Pairing the squares of a quadratic Hamiltonian

A particle in the plane has coordinates x, y and momenta p, q, with [x, p] = [y, q] = i. Find the lowest energy E₀ of H = (−3y + p + q)² + q² + (2x + y)² + y².

The product state's energy is rounded up. Percentages come from the rounded numbers as printed.

Number the squared operators in order, with [Lⱼ, Lₖ] = icⱼₖ. Then Lⱼ² + Lₖ² ≥ |cⱼₖ|, the difference being (Lⱼ ± iLₖ)†(Lⱼ ± iLₖ). The pairings give
  c₁₂ = −3 and c₃₄ = 0: H ≥ 3
  c₁₃ = −2 − 1 = −3 and c₄₂ = 1: H ≥ 4
  c₁₄ = −1 and c₂₃ = −1: H ≥ 2

Rotating L₂, L₃ and L₄ keeps H, and turns the first pairing's bound into n·(e ± b) for any unit vector n, where e and b are the two columns above. A rotation of all four makes two pairs that commute with each other, so the best n is sharp. Here e + b = (−3, −2, −2) and e − b = (−3, −4, 0), with squared lengths 17 and 25. So E₀ = 5.

With symmetrized products, H = 4x² + 4xy + 11y² − 6yp − 6yq + p² + 2pq + 2q². The best centred product state has √(4·1) + √(11·2 − 3²) = 2 + √13 < 5.606, which is 12% too high, while the best plain pairing, 4, is 20% too low.